Weighted clusters for the spin-1/2 Heisenberg model in a field on a partly diamond-decorated triakis triangular lattice, J = (1, 1, 1), h = 0.6

Spins 1/2 sit on the infinite triakis triangular lattice with each bond of one kind replaced by a bonded pair of sites, each joined to both its ends. Its 2D cell has nine sites (A, B1 to B6, C1, C2), and B1(−1,1) is B1 shifted by (−1,1) cells. Each cell's 21 bonds form three symmetry classes:
class 1, J₁ = 1: A–B1, A–B1(−1,1), A–B2, A–B2(−1,1), A–B3, A–B3(0,−1), A–B4, A–B4(0,−1), A–B5, A–B5(1,0), A–B6, A–B6(1,0) (making a connected net)
class 2, J₂ = 1: B1–B2, B3–B4, B5–B6 (making dimers)
class 3, J₃ = 1: A–C1, A–C1(1,0), A–C1(0,1), A–C2, A–C2(−1,0), A–C2(0,−1) (original bonds, making a connected net)
H = Σ J Sᵢ·Sⱼ − h Σ Sᶻᵢ counts each bond once, with h = 0.6 and ħ = 1. Bound the ground-state energy per site, e.

Bounds are rounded outwards (lower ones down, upper ones up), and the levels in the term-by-term sum down; a tiny safety margin can shift even round values. Gaps and percentages come from the printed numbers.

Let c₁, c₂, c₃ be the means of ⟨S·S⟩ over each class and m(A), m(B), m(C) those of ⟨Sᶻ⟩ over each letter's sites. Then e = (4/3)c₁ + (1/3)c₂ + (2/3)c₃ − (1/15)m(A) − 0.4 m(B) − (2/15)m(C). Let each bond take the field (1/30)|J| from an A site, 0.2 |J| from a B site and 0.2 |J| from a C site. One bond splits by its total Sᶻ, with levels −0.25 ± √(0.5² + (1/12)²), 2/15, 11/30 in classes 1 and 3; −0.75, 0.25, 0.05, 0.45 in class 2. Term by term, e ≥ −2 × 0.7569 − (1/3) × 0.75 = −1.7638.

Any state bounds e from above. These repeat a unit along the given cell vectors, perhaps with commuting or disjoint gates on top, so that interval arithmetic can evaluate them on the infinite lattice.
optimized unit | repeated by | e ≤
nine unentangled spins | (1,0) (0,1) | −0.65 + 10⁻⁶
nine spins with 21 commuting gates exp(−iθSᶻSᶻ), one a bond, in local axes | (1,0) (0,1) | −0.7015
one 16-site and one 11-site cluster | (1,0) (1,−3) | −0.6777
one 16-site and one 2-site cluster joined by two 4-site gates | (1,0) (1,−2) | −0.6874

For Anderson's cluster bound, spread one cell's total couplings, 12 for c₁, 3 for c₂, 6 for c₃, −0.6 for m(A), −3.6 for m(B) and −1.2 for m(C), over the matching terms in a cluster, to make an operator W. Averaged over its symmetry copies, ⟨W⟩ = 9e in the ground state, so e ≥ λ/9 for its lowest eigenvalue λ. The weights can be tuned, and other terms added with weights that cancel over equivalent places, since neither changes that average. These are six of 50 clusters tried with tuned weights, each the best trade-off of bound and simplicity in its size range, except V, picked as a weaker contrast:
I, A with five of its 18 neighbours: A, B1(−1,1), B2(−1,1), B1, C1, C2
II, a class-3 bond with six of its 19 neighbours: A, C1, C2(−1,0), C2(0,−1), B5, B6, B3(0,−1), B4(0,−1)
III, a triangle with seven of its 17 neighbours: A, B1, B2, A(1,−1), C1(1,0), C2(0,−1), B3(0,−1), B4(0,−1), B5(1,0), B6(1,0)
IV, a triangle with nine of its 17 neighbours: A, B1, B2, A(1,−1), C1(1,0), C2(0,−1), C1(0,1), C2(−1,0), B3(0,−1), B4(0,−1), B5(1,0), B6(1,0)
V, a class-3 hexagon with six of its 43 neighbours: A, C1, A(−1,0), C1(−1,1), A(−1,1), C1(0,1), B5, B6, B3(−1,0), B4(−1,0), B1(−1,1), B2(−1,1)
VI, a triangle with nine of its 17 neighbours and two further sites: A, B1, B2, A(1,−1), C1(1,0), C2(0,−1), C1(0,1), C2(−1,0), B3(0,−1), B4(0,−1), B5(1,0), B6(1,0), A(1,0), A(0,−1)

The table has certified lower bounds on e, with the number of free weights in brackets. The gap is from a row's best bound to the best trial state's energy, relative to that energy's magnitude, 0.7015.
cluster | sites | bonds by class | equal weights | tuned weights | added pair terms | added three-site terms | gap | seconds
I | 6 | 3+1+2 | −0.8464 | −0.8464 (4) | −0.8464 (12) | −0.8464 (32) | 21% | 0.2
II | 8 | 4+2+3 | −0.7963 | −0.7963 (2) | −0.7963 (6) | −0.7963 (15) | 14% | 0.7
III | 10 | 8+3+4 | −0.7997 | −0.7713 (6) | −0.7713 (16) | −0.7713 (46) | 10% | 1
IV | 12 | 8+3+6 | −0.7828 | −0.7473 (8) | −0.7472 (26) | −0.7472 (86) | 6.5% | 4
V | 12 | 12+3+6 | −0.7925 | none free | none free | none free | 13% | 0.5
VI | 14 | 12+3+8 | −0.8046 | −0.7431 (11) | −0.7425 (43) | not run | 5.8% | 12
On VI, tuned weights close 60% of the gap from −0.8046 and added pair terms 0.58%. The 10 sites of III beat the 12 of V by 0.0212.

Number the sites of IV from 1 to 12. Each row's terms share its weight evenly.
for | terms | equal weight | mean in a ground state of that W | tuned weight
c₁ | 1–2, 1–3 | 3 | −0.297 | 4.27
c₁ | 1–9, 1–10, 1–11, 1–12 | 6 | −0.313 | 6.91
c₁ | 2–4, 3–4 | 3 | −0.401 | 0.82
c₂ | 2–3 | 1 | 0.250 | 1.5
c₂ | 9–10, 11–12 | 2 | 0.250 | 1.5
c₃ | 1–5, 1–6 | 2 | −0.275 | 3
c₃ | 1–7, 1–8 | 2 | −0.275 | 2.88
c₃ | 4–5, 4–6 | 2 | −0.339 | 0.12
m(A) | 1 | −0.3 | −0.403 | −0.09
m(A) | 4 | −0.3 | −0.337 | −0.51
m(B) | 2, 3 | −1.2 | 0.436 | −3.81
m(B) | 9, 10, 11, 12 | −2.4 | 0.487 | 0.21
m(C) | 5, 6 | −0.6 | 0.465 | −0.95
m(C) | 7, 8 | −0.6 | 0.494 | −0.25
Equal weights let c₁ be −0.401 on 2–4 but −0.297 on the equivalent 1–2. Tuning gives these two terms the weights 0.41 and 2.1, and both means become −0.308 in a mixture of the tuned W's lowest states. For total Sᶻ = 2, 3, 4, 5, 6, W's lowest levels are −6.5192, −6.6366, −6.7248, −6.7224, 2.5500, and no other sector goes below the least of them. With these rounded weights, interval Cholesky factorization proves W ≥ −6.7249, so e ≥ −0.7473.

The best lower bound is the table's entry for VI with added pair terms, whose certificate isn't printed. So −0.7425 ≤ e ≤ −0.7015, which is 0.0515 to 0.0925 below the unentangled state's −0.65.
uncertified mean | optimum of cluster VI | best trial state | difference × coefficient in e
c₁ | −0.3079 | −0.2771 | 0.0411
c₂ | 0.2500 | 0.2500 | 0.0000
c₃ | −0.2824 | −0.2732 | 0.0061
m(A) | −0.4130 | −0.4548 | 0.0028
m(B) | 0.4768 | 0.4946 | −0.0071
m(C) | 0.4791 | 0.4927 | −0.0018
The last column adds up to 0.0411, which differs from cluster VI's gap of 0.0410 owing to rounding.

Retuning cluster IV, without added terms, at other values of h gives these bounds, beside some of its uncertified means:
h | e ≥ | m(A) | m(B) | m(C)
0 | −0.5186 | 0.00 | 0.00 | 0.00
0.2 | −0.5947 | −0.40 | 0.48 | 0.49
0.4 | −0.6709 | −0.40 | 0.48 | 0.49
0.8 | −0.8236 | −0.41 | 0.48 | 0.49
1 | −0.9000 | −0.41 | 0.48 | 0.49
1.4 | −1.0530 | −0.42 | 0.48 | 0.49
Used as a trial state at another h, the original ground state has energy e + (−(1/9)m(A) − (2/3)m(B) − (2/9)m(C))(h − 0.6), which can't be below that row's bound. Since e ≤ −0.7015, h = 1.4 gives (1/9)m(A) + (2/3)m(B) + (2/9)m(C) ≤ (−1.0530 + 0.7015)/(−0.8) ≤ 0.440 and h = 0 gives (1/9)m(A) + (2/3)m(B) + (2/9)m(C) ≥ (−0.5186 + 0.7015)/0.6 ≥ 0.304.